The vorticity at which a superconducting ring nucleates in a uniform field

The linearized Ginzburg–Landau operator H = (−i∇ − A)² − 6r² acts on the continuum ring 2/3 < r < 1, with ∂ψ/∂r = 0 at r = 2/3 and ∂ψ/∂r = −½ψ at r = 1. The field is B = 14, in the hole too, so A_φ = 7r. Which angular factor e^(imφ) has the lowest level E, and what is E?

Bounds are rounded outwards (lower ones down, upper ones up). Gaps come from the printed numbers.

The enclosed flux is Φ = 7r² quanta, and sector m has the potential (m − Φ)²/r² − 6r². Since 28/9 ≤ Φ ≤ 7, any m < 3 or m > 7 has a higher potential everywhere than the nearer of those two, and can't be lowest. Put r = 2/3 + (1/3)x and call the radial function f(x). For f > 0 obeying the boundary conditions, a sector's lowest level lies within the range of Hf/f (Barta). When its numerator and denominator are expanded in x^j(1 − x)^(n − j), with n the larger degree, Hf/f is a weighted mean of the ratios of their coefficients. Numerical solutions suggest separating the sectors at −0.3.

m = 5: Hf = [−(324 + 324x + 81x²)f″ − (162 + 81x)f′ + (193 − 1144x + 402x² + 344x³ + 43x⁴)f]/(36 + 36x + 9x²), with f′(1) = −(1/6)f(1) and f′(0) = 0.
  f = 37 + 13x² − 27x³ + 16x⁴ − 3x⁵, f′ = 26x − 81x² + 64x³ − 15x⁴,
  Hf/f = (−1283 − 2476x + 16573x² − 40808x³ + 41927x⁴ − 19190x⁵ + 1135x⁶ + 3137x⁷ − 344x⁸ − 129x⁹)/(1332 + 1332x + 801x² − 504x³ − 279x⁴ + 225x⁵ + 36x⁶ − 27x⁷).
The ratios are −1283/1332 ≈ −0.96, −14023/13320 ≈ −1.05, −49423/59409 ≈ −0.83, −101897/154287 ≈ −0.66, −155202/255942 ≈ −0.61, −176598/280377 ≈ −0.63, −138888/202581 ≈ −0.69, −68931/93150 ≈ −0.74, −17982/24786 ≈ −0.73, −1458/2916 ≈ −0.50, all below −0.3.

m = 3: Hf = [−(324 + 324x + 81x²)f″ − (162 + 81x)f′ − (95 + 136x − 654x² − 344x³ − 43x⁴)f]/(36 + 36x + 9x²).
  f = 7 − 2x² + x³, f′ = −4x + 3x²,
  Hf/f = (631 − 952x + 2986x² + 1856x³ − 1143x⁴ − 34x⁵ + 258x⁶ + 43x⁷)/(252 + 252x − 9x² − 36x³ + 18x⁴ + 9x⁵).
The ratios are 631/252 ≈ 2.50, 3465/2016 ≈ 1.72, 10525/6795 ≈ 1.55, 24591/12519 ≈ 1.96, 39186/13644 ≈ 2.87, 36504/8829 ≈ 4.13, 17820/3159 ≈ 5.64, 3645/486 ≈ 7.50, all above −0.3.

m = 4: Hf = [−(324 + 324x + 81x²)f″ − (162 + 81x)f′ − (32 + 640x − 528x² − 344x³ − 43x⁴)f]/(36 + 36x + 9x²).
  f = 34 − 2x² − 8x³ + 7x⁴ − x⁵, f′ = −4x − 24x² + 28x³ − 5x⁴,
  Hf/f = (208 − 4264x + 10888x² − 6208x³ + 3520x⁴ − 7335x⁵ + 1498x⁶ + 1536x⁷ − 43x⁸ − 43x⁹)/(1224 + 1224x + 234x² − 360x³ − 54x⁴ + 144x⁵ + 27x⁶ − 9x⁷).
The ratios are 208/1224 ≈ 0.170, −2392/12240 ≈ −0.195, −15736/54090 ≈ −0.291, −31912/138366 ≈ −0.231, −17656/225468 ≈ −0.078, 25953/242568 ≈ 0.107, 42966/172413 ≈ 0.249, 20844/78246 ≈ 0.266, 2511/20655 ≈ 0.122, −243/2430 ≈ −0.100, all above −0.3.

m = 6: Hf = [−(324 + 324x + 81x²)f″ − (162 + 81x)f′ + (580 − 1648x + 276x² + 344x³ + 43x⁴)f]/(36 + 36x + 9x²).
  f = 11 + 9x² − 12x³ + 4x⁴, f′ = 18x − 36x² + 16x³,
  Hf/f = (548 − 3548x + 18948x² − 27404x³ + 19869x⁴ − 6808x⁵ − 2637x⁶ + 860x⁷ + 172x⁸)/(396 + 396x + 423x² − 108x³ − 207x⁴ + 36x⁵ + 36x⁶).
The ratios are 548/396 ≈ 1.38, 836/3564 ≈ 0.23, 9456/14283 ≈ 0.66, 42464/32922 ≈ 1.29, 81249/47178 ≈ 1.72, 84096/42624 ≈ 1.97, 47169/23571 ≈ 2.00, 10854/7290 ≈ 1.49, 0/972 ≈ 0.00, all above −0.3.

m = 7: Hf = [−(324 + 324x + 81x²)f″ − (162 + 81x)f′ + (1129 − 2152x + 150x² + 344x³ + 43x⁴)f]/(36 + 36x + 9x²).
  f = 5 + 4x² − 3x³, f′ = 8x − 9x²,
  Hf/f = (3053 − 8816x + 11260x² − 8088x³ + 7271x⁴ + 926x⁵ − 860x⁶ − 129x⁷)/(180 + 180x + 189x² + 36x³ − 72x⁴ − 27x⁵).
The ratios are 3053/180 ≈ 16.96, 12555/1440 ≈ 8.72, 22477/5049 ≈ 4.45, 22827/9981 ≈ 2.29, 18054/11862 ≈ 1.52, 18684/8343 ≈ 2.24, 15228/3159 ≈ 4.82, 4617/486 ≈ 9.50, all above −0.3.

So the ground state has m = 5. Polynomials fitted to flatten Hf/f about the numerical energies, checked exactly, for it and for m = 4, which lies about 0.729 higher:
degree | E ≥ | E ≤ | m = 4 level ≥ | ≤ | E's gap/splitting | seconds
3 | −2.8 | 3.8 | −1.2 | 3.0 | 9.1 | 0.01
4 | −1.17 | −0.25 | −0.34 | 0.38 | 1.3 | 0.02
6 | −0.739 | −0.705 | 0.0056 | 0.0082 | 0.047 | 0.02
8 | −0.7230 | −0.7213 | 0.00659 | 0.00716 | 0.0023 | 0.03
11 | −0.7221649 | −0.7221587 | 0.0068669 | 0.0068685 | 8.5e-6 | 0.05

The candidate sectors' lowest levels are about 3.543 (m = 3), 0.007 (m = 4), −0.722 (m = 5), 1.227 (m = 6) and 5.712 (m = 7). The commutator bound H ≥ B − 6r² would claim 8, which is false here: it omits a boundary term.

The lowest sector as B is scaled:
factor | m | lower | upper
0.3 | 1 | −2.1577 | −2.1576
0.55 | 3 | −1.8398 | −1.8397
0.85 | 4 | −1.2892 | −1.2891
1 | 5 | −0.7222 | −0.7221
1.1 | 5 | −0.3439 | −0.3438